Lower bounds from smaller clusters, for a biexciton with hole masses 10 and 5 and electron masses 5 and 1 in a plane

Four point charges move in a continuous plane, with H = Σ pᵢ²/2mᵢ + Σᵢ<ⱼ qᵢqⱼ/rᵢⱼ and ħ = 1. Particles 1 to 4 have charges +1, +1, −1, −1 and masses 10, 5, 5, 1. E is the bottom of the spectrum, at zero total momentum. Labels such as 13 name groups of particles. Bound E by splitting H.

Bounds are rounded outwards (lower ones down, upper ones up). Gaps, and percentages of them, come from the printed numbers.

If H is split into pieces, E is at least the sum of their ground energies. An attraction −g/r with kinetic energy νk²/2, where the momentum k is conjugate to the separation, has the ground energy −2g²/ν. An isolated pair has ν = 1/mᵢ + 1/mⱼ:
attracting pairs | g | ν | energy alone
13 | 1 | 0.3 | −20/3
14 | 1 | 1.1 | −20/11
23 | 1 | 0.4 | −5
24 | 1 | 1.2 | −5/3

Drop the repulsions (12, 34) and divide each particle's kinetic energy equally among its attractions. Rounded down, the pairs get ν₁₃ = 0.15; ν₁₄ = 0.55; ν₂₃ = 0.2; ν₂₄ = 0.6, so E ≥ −2[1/0.15 + 1/0.55 + 1/0.2 + 1/0.6] ≥ −30.304. Better, particle 1 gives all to 13; 2 gives all to 23; 3 gives 0.75 to 13 and 0.25 to 23; 4 gives 0.5 to 14 and 0.5 to 24. Then ν₁₃ = ν₂₃ = 0.25; ν₁₄ = ν₂₄ = 0.5, and E ≥ −2[2 × 1/0.25 + 2 × 1/0.5] = −24.000.

At zero total momentum p₁ can be eliminated, and any combination Σcₙpₙ with cⱼ − cᵢ = 1 (and c₁ = 0) is conjugate to the separation of i and j. A semidefinite program picks
k₁₃ = 0.578p₂ + p₃ + 0.362p₄, ν₁₃ = 0.27
k₁₄ = 0.134p₂ + 0.069p₃ + p₄, ν₁₄ = 0.619
k₂₃ = −0.727p₂ + 0.273p₃ − 0.221p₄, ν₂₃ = 0.336
k₂₄ = −0.18p₂ − 0.039p₃ + 0.82p₄, ν₂₄ = 0.636
To three decimals, Σνk² is 0.3p₂² + 0.299p₃² + 1.098p₄² + 0.199p₂·p₃ + 0.199p₂·p₄ + 0.2p₃·p₄, and twice the kinetic energy is 0.3p₂² + 0.3p₃² + 1.1p₄² + 0.2p₂·p₃ + 0.2p₂·p₄ + 0.2p₃·p₄. Unrounded, the latter minus the former is positive semidefinite. So E ≥ −2[1/0.27 + 1/0.619 + 1/0.336 + 1/0.636] ≥ −19.736.

A triple can also keep part of a repulsion. Each takes a positive part of the kinetic form, which fixes its three ν (rounded here, with their shares of the isolated values; the rest of each is spent in triples that lack that pair). Its energy is at least inf (hφ)/φ for its Hamiltonian h and any φ > 0 (Barta). Here log φ is a polynomial of 255 terms in compactified distances, and Bernstein expansions verify the infimum. With optimized shares:
134: potential −0.35/r₁₃ − 0.75/r₁₄ + 0.66/r₃₄, with ν₁₃ = 0.1053 (35%), ν₁₄ = 0.4483 (41%), ν₃₄ = 0.2464 (21%). Its pair 14 alone would have −2.509, and the triple is above −2.5480.
234: potential −0.21/r₂₃ − 0.63/r₂₄ + 0.34/r₃₄, with ν₂₃ = 0.1013 (25%), ν₂₄ = 0.5308 (44%), ν₃₄ = 0.2279 (19%). Its pair 24 alone would have −1.495, and the triple is above −1.5217.
123: potential −0.65/r₁₃ − 0.79/r₂₃ + 0.91/r₁₂, with ν₁₃ = 0.1932 (64%), ν₂₃ = 0.2880 (72%), ν₁₂ = 0.0938 (31%). Its pair 13 alone would have −4.374, and the triple is above −4.5469.
124: potential −0.25/r₁₄ − 0.37/r₂₄ + 0.09/r₁₂, with ν₁₄ = 0.4100 (37%), ν₂₄ = 0.4609 (38%), ν₁₂ = 0.0070 (2.3%). Its pair 24 alone would have −0.5941, and the triple is above −1.0884, by a smaller φ of 71 terms.
So E ≥ −2.5480 − 1.5217 − 4.5469 − 1.0884 ≥ −9.705.

From above, 200 correlated Gaussians give E ≤ −8.619, in ball arithmetic. Relative to that energy:
pieces | E ≥ | gap | seconds
pairs, equal shares | −30.304 | 252% | –
pairs, tuned shares | −24.000 | 178% | –
pairs, mixed momenta | −19.736 | 129% | 0.04
triples | −9.705 | 13% | 270
Thus −9.705 ≤ E ≤ −8.619, from the row for triples. Triples close 90% of the gap that pairs leave.

The rest is uncertified. The triples' own trial energies add up to −9.480, so up to about 21% of their gap comes from bounding them, and the rest from the splitting. With the repulsions dropped, the best triples would give about −19.0. In the Gaussian state the repulsion is 3.15 (12) and 2.32 (34), or 49% of the pairs' gap of 11.117. Each triple's mean in that state exceeds its bound. The last column is the loss, relative to |E|, of the best splitting without that triple and its copies.
triple | mean | excess, over all copies | loss without it
134 | −2.2015 | 0.3465 | 13%
234 | −1.2432 | 0.2785 | 6.9%
123 | −4.3078 | 0.2391 | 46%
124 | −0.8670 | 0.2214 | 1.6%

The relaxations' optimal ⟨1/r⟩, beside the Gaussian state's:
pairs | coupling | pairs' optimum | triples' optimum | Gaussians
12 | +1 | dropped | 2.8 | 3.15
13 | −1 | 14.8 | 11 | 11.9
14 | −1 | 6.46 | 3.4 | 2.63
23 | −1 | 11.9 | 5.8 | 4.96
24 | −1 | 6.29 | 3.8 | 3.26
34 | +1 | dropped | 1.9 | 2.32